He⁺ in a spherical cavity with a screening cloud: Temple and Lehmann bounds

In atomic units, H = −½∇² − 2/r + 1 − (1/27)r² acts in the 3D continuum region r < 3, with ψ = 0 at r = 3. The terms after the first two are the potential of a uniform cloud of charge −2 that fills the ball. Enclose E, the lowest level with ℓ = 1. Levels are counted within that sector.

Bounds, including intermediate ones, are rounded outwards (lower ones down, upper ones up). Gaps and percentages come from the printed numbers.

If E < ρ ≤ E₂, the second level, then (H − E)(H − ρ) ≥ 0. That gives Temple's E ≥ ⟨H⟩ − variance/(ρ − ⟨H⟩) whenever ⟨H⟩ < ρ. The terms 1 − (1/27)r² are at least 2/3. Removing the wall at r = 3 lowers every level, to the Coulomb level n = 1 + 2 = 3, so E₂ ≥ −2²/(2·3²) + 2/3 ≥ 0.4444. A share 0.39 of the kinetic energy holds −2/r above its level n = 2, −0.5/0.39. The other 0.61 sees the empty cavity, whose second level exceeds 3.315, so E₂ ≥ 0.61·3.315 − 0.5/0.39 + 2/3 ≥ 1.406. The tangent 2/r ≤ (27/32)/r² + 32/27 turns the empty cavity's Bessel order 3/2 into 3/4. That function's second positive zero exceeds 6.652, so E₂ ≥ 6.652²/18 − 32/27 + 2/3 ≥ 1.939. Rounding down, take ρ = 1.9.

Put r = 3x and write the radial function as r f(x). On 0 < x < 1,
  Hf = [−x f″ − 4f′ − (12 − 18x + 6x³)f]/(18x).
The measure is x⁴ dx, and f needs f(1) = 0. The first three basis functions are
  f₁ = 1 − x,  Hf₁ = −(4/9)/x + 5/3 − x − (1/3)x² + (1/3)x³
  f₂ = x − x²,  Hf₂ = −(2/9)/x − 1/9 + (5/3)x − x² − (1/3)x³ + (1/3)x⁴
  f₃ = x² − x³,  Hf₃ = −5/9 + (1/3)x + (5/3)x² − x³ − (1/3)x⁴ + (1/3)x⁵
i, j | ⟨fᵢ, fⱼ⟩ | ⟨fᵢ, Hfⱼ⟩ | ⟨Hfᵢ, Hfⱼ⟩
1, 1 | 1/105 | 31/3780 | 1198/93555
1, 2 | 1/168 | 23/3780 | 5057/374220
2, 2 | 1/252 | 107/20790 | 19469/1216215
1, 3 | 1/252 | 16/3465 | 13087/972972
2, 3 | 1/360 | 59/13860 | 5545/324324
3, 3 | 1/495 | 1013/270270 | 46889/2432430

Alone, f₁ has ⟨H⟩ = 31/36 ≈ 0.8611 and variance 0.6030. Subtracting 0.6030/1.039 ≈ 0.5804 gives E ≥ 0.280.
The 2×2 secular equation 1485ε² − 5736ε + 3260 = 0 has roots 0.69249 and 3.1702 (rounded up), so E ≤ 0.69249. Lehmann's vector, which maximizes the Temple bound, is near
  f = 3f₁ − 2f₂ = 3 − 5x + 2x²,
  Hf = −(8/9)/x + 47/9 − (19/3)x + x² + (5/3)x³ − (2/3)x⁴,
with ⟨H⟩ = 889/1254 ≈ 0.7089 and variance 0.06501. Subtracting 0.06501/1.191 ≈ 0.0546 gives E ≥ 0.6543.
The 3×3 secular equation 84942ε³ − 900405ε² + 2178396ε − 1090948 = 0 has roots 0.67933, 2.5730 and 7.3480 (rounded up), so E ≤ 0.67933. Lehmann's vector is near
  f = 10f₁ − 13f₂ + 5f₃ = 10 − 23x + 18x² − 5x³,
  Hf = −(14/9)/x + 46/3 − 30x + 18x² + (8/3)x³ − 6x⁴ + (5/3)x⁵,
with ⟨H⟩ = 29719/43680 ≈ 0.680380 and variance 0.01173. Subtracting 0.01173/1.220 ≈ 0.009615 gives E ≥ 0.67076.

More polynomials close the gap, which is given relative to Δ = E₂ − E ≈ 1.89:
functions | Ritz upper | Temple with Ritz's vector | Lehmann lower | gap/Δ | seconds
1 | 0.87 | 0.28 | 0.28 | 0.31 | 0.002
2 | 0.693 | 0.611 | 0.655 | 0.020 | 0.002
3 | 0.6794 | 0.6668 | 0.6718 | 0.0040 | 0.003
4 | 0.67842 | 0.67769 | 0.67800 | 2.2e-4 | 0.004
6 | 0.678387740 | 0.678387573 | 0.678387661 | 4.2e-8 | 0.007

The lower bound that each floor gives, with three functions (the last is min Hψ/ψ for a polynomial with one node):
floor | ρ | Lehmann
free atom | 0.4444 | no bound
shared kinetic energy | 1.406 | 0.66643
inverse-square tangent | 1.939 | 0.67208
local energy | 2.56 | 0.67464
At ρ = 1.9, raising the lower bound from 0.6718 to 0.678387661 closes 87% of the 3-function gap.

Local-energy bounds on the lowest level at four values of ℓ:
ℓ | lower | upper
0 | −1.0244 | −1.0243
1 | 0.6783 | 0.6784
2 | 1.5869 | 1.5870
3 | 2.5304 | 2.5305
So E lies above the lowest level of ℓ = 0, and below every level of ℓ = 2 and 3.